An image state above a dielectric film

A film of thickness d = 2 and permittivity 11/9 lies on a metal, so v = 0.025/z + 0.2475Σ (−0.1)ⁿ⁻¹/(z + 2n) over n ≥ 1. In atomic units H = −½ d²/dz² + V on the continuum z > 0, with a hard wall at 0 and V = −v. Enclose E, the lowest level.

Bounds are rounded outwards (lower ones down, upper ones up), and coefficients so as to raise the parabola. Gaps and percentages come from the printed numbers.

Near 0, v ≈ 0.025/z + 0.1179, and far out v ≈ 0.25/z − (9/22)/z². Since V ≥ −0.25/z, the Coulomb level with no nodes, n = 1, gives E ≥ −0.25²/(2·1²) = −1/32. V is concave in z², so it lies below the parabola −0.02642 + 0.00005612z² that touches at z = 12. Its frequency is ω = √0.00011224, so E ≤ −0.02642 + 1.5ω ≤ −0.01052.

The positive function ψ = z (z + 2.2)^(0.33) exp(−0.179z) has
  Hψ/ψ = V − 0.0160205 + 0.029/z + 0.20907/(z + 2.2) + 0.11055/(z + 2.2)².
Interval arithmetic shows that this exceeds −0.017 everywhere, so by Barta's theorem E does too.
Some values, each from the unrounded v:
z | z·v | V | parabola | Hψ/ψ
0.3 | 0.0557 | −0.186 | −0.0264 | −0.00359
1 | 0.103 | −0.103 | −0.0264 | −0.0138
2 | 0.141 | −0.0705 | −0.0262 | −0.0160
5 | 0.189 | −0.0378 | −0.0250 | −0.0169
7 | 0.203 | −0.0290 | −0.0237 | −0.0168
10 | 0.215 | −0.0215 | −0.0208 | −0.0167
20 | 0.231 | −0.0116 | −0.00397 | −0.0165
50 | 0.242 | −0.00484 | 0.114 | −0.0162

Temple's E ≥ ⟨H⟩ − variance/(ρ − ⟨H⟩) needs a floor ρ under all but one level. Counting nodes in a staircase below V gives ρ = −0.0057. The trial φ = z (1 + 0.205z)exp(−0.23z) has Hφ = z (0.062725 − 0.00542225z)exp(−0.23z) + (V + 0.025/z)φ, so ⟨H⟩ ≈ 0.01173 − 0.02834 = −0.01661, the first term being kinetic, with variance 3.58e-6. Subtracting 3.58e-6/0.0109 gives E ≥ −0.01694.

Lehmann's and Ritz's bounds from z (1 + (α − 0.025)z)exp(−αz), with a geometric sequence of α chosen afresh in each row. The moments (uncertified) are Ritz's, and the variance is that of the mixture with the highest Temple bound. Gaps are relative to the binding at the best upper bound.
functions | first α | ratio | ⟨z⟩ | ⟨v⟩ | variance | lower | upper | gap/binding | seconds, given the α
1 | 0.23 | – | 9.19 | 0.0283 | 3.6e-6 | −0.01694 | −0.01661 | 0.020 | 0.02
2 | 0.2 | 2 | 9.85 | 0.0273 | 1.4e-7 | −0.016689 | −0.016677 | 7.2e-4 | 0.01
3 | 0.2 | 1.5 | 9.76 | 0.0275 | 7.4e-8 | −0.0166852 | −0.0166792 | 3.6e-4 | 0.02
5 | 0.2 | 1.5 | 9.75 | 0.0275 | 2.0e-9 | −0.016679458 | −0.016679371 | 5.2e-6 | 0.02
8 | 0.09 | 1.5 | 9.76 | 0.0275 | 1.3e-11 | −0.01667944183 | −0.01667944116 | 4.0e-8 | 0.03

So −0.01667944183 ≤ E ≤ −0.01667944116. Half of the variance comes from z < 1.8 with one function, and from z < 40 with 8. Relative to the binding energy, the earlier lower bounds fall short of the best upper one by 87% (Coulomb) and 1.9% (Barta). The state is bound by about 454 meV, 0.52 nm above the wall on average.

Some low levels:
level | parabola | lower | upper
1 | −0.01052 | −0.016680 | −0.016679
2 | −0.00239 | −0.005540 | −0.005538
3 | −0.001005 | −0.002741 | −0.002740
4 | −0.000547 | −0.001631 | −0.001630
The first two levels' upper bounds give binding energies in the ratio 3.0, against 4 for 1/z.